The transverse-field Ising model on a ring of 9 with one edge capped, at Γ = 3

With Pauli matrices on 10 sites, H = C − Γ Σ Xᵢ and C = Σ J ZᵢZⱼ over 11 bonds:
J = 2 on 1–9, 2–3
J = 1 on 1–2, 1–10, 2–10
J = −1 on 3–4, 4–5, 5–6, 6–7, 7–8, 8–9
Bound the lowest energy E₀.

Bounds are rounded outwards (lower ones down, upper ones up), and the values g(b) are rounded down before they are summed. Errors come from the printed bounds.

C is least, −11, in 2 configurations, such as {1,2} down, which frustrates 1–2. So −11 − 10×3 = −41 ≤ E₀ ≤ −30, the energy with every X = 1. Give each site half of its bonds' energy, of size at most ½Σ|J|. Xᵢ anticommutes with that, so E₀ ≥ −6×√(3² + 1²) − 2×√(3² + 1.5²) − 2×√(3² + 2²) ≥ −32.893.

No off-diagonal element is positive, so E₀ ≥ min Hψ/ψ over configurations, for any ψ > 0 (Barta). Take ψ = r^(C/2) with r = 0.857. If flipping site i raises C by 2bᵢ, then Hψ/ψ = Σ g(bᵢ) with g(b) = −b/2 − 3×0.857ᵇ, which is at least −3.619 at b = 4, −3.389 at 3, −3.204 at 2, −3.071 at 1, −3 at 0, −3.001 at −1, −3.085 at −2, −3.267 at −3, −3.562 at −4. The worst configuration at each value of C:
C | configurations | down spins of the worst | Hψ/ψ
−11 | 2 | {1,2} | 2g(3) + 8g(2) ≥ −32.41
−9 | 24 | {1,3,4} | g(4) + 2g(3) + 4g(2) + 3g(0) ≥ −32.213
−7 | 40 | {1} | g(4) + g(3) + 5g(2) + g(0) + g(−1) + g(−2) ≥ −32.114
−5 | 104 | {1,3,4,6} | g(4) + 2g(3) + 2g(2) + 3g(0) + 2g(−2) ≥ −31.975
−3 | 182 | {1,4} | g(4) + g(3) + 3g(2) + 2g(0) + 2g(−2) + g(−3) ≥ −32.057
−1 | 152 | {3…8} | g(3) + 4g(2) + 2g(0) + g(−2) + g(−3) + g(−4) ≥ −32.119
1 | 184 | {} | 5g(2) + 2g(−1) + g(−2) + 2g(−4) ≥ −32.231
3 | 184 | {3,4,5,6,8} | g(3) + 2g(2) + 2g(0) + 3g(−2) + g(−3) + g(−4) ≥ −31.881
5 | 70 | {4…8} | 3g(2) + 2g(0) + g(−2) + 2g(−3) + 2g(−4) ≥ −32.355
7 | 48 | {3,4,6,8} | g(3) + 2g(0) + 5g(−2) + g(−3) + g(−4) ≥ −31.643
9 | 32 | {4,8} | g(2) + 2g(0) + 3g(−2) + 2g(−3) + 2g(−4) ≥ −32.117
13 | 2 | {4,6,8} | 6g(−2) + 2g(−3) + 2g(−4) ≥ −32.168
So Barta's bound is E₀ ≥ −32.41.

The eigenvector certifies −31.38382 ≤ E₀ ≤ −31.38381. It has mean X ≈ 0.95, and weight ≈ 0.011 on the 2 minima of C. Optimized Barta and Rayleigh bounds, with sizes counted after symmetry, and errors from that upper end relative to the 1.38381 that it gains below −30:
  log ψ ∝ C (1 parameter): −32.382 (72%) and −31.369 (1.1%)
  a weight per bond (6 parameters): −32.145 (55%) and −31.370 (1.0%)
  + ZᵢZⱼ at distance 2 (12 parameters): −31.509 (9.0%) and −31.38330 (0.037%)
  + all ZᵢZⱼ (25 parameters): −31.425 (3.0%) and −31.38376 (<0.01%)
  + any function of each bᵢ (26 parameters): −31.409 (1.8%) and −31.38379 (<0.01%)
Minimizing ⟨H⟩ subject only to ⟨O†O⟩ ≥ 0 needs no enumeration. It gives −31.417 (2.4%; 81 moments) with O spanned by 1 and single Paulis, −31.417 (2.4%; 148 moments) with bond ZZ too and −31.38402 (0.015%; 792 moments, 0.3 s) with all bond strings.

The two simple lower bounds at other fields, each retuned, with wC shared out among the sites and the rest bounded by C's minimum:
Γ | w | anticommutation ≥ | r | Barta ≥ | E₀ ≤
0.25 | 0.3 | −12.38 | 0.473 | −11.51 | −11.14
1 | 1 | −16.57 | 0.69 | −15.47 | −13.90
10 | 1 | −100.92 | 0.952 | −100.77 | −100.42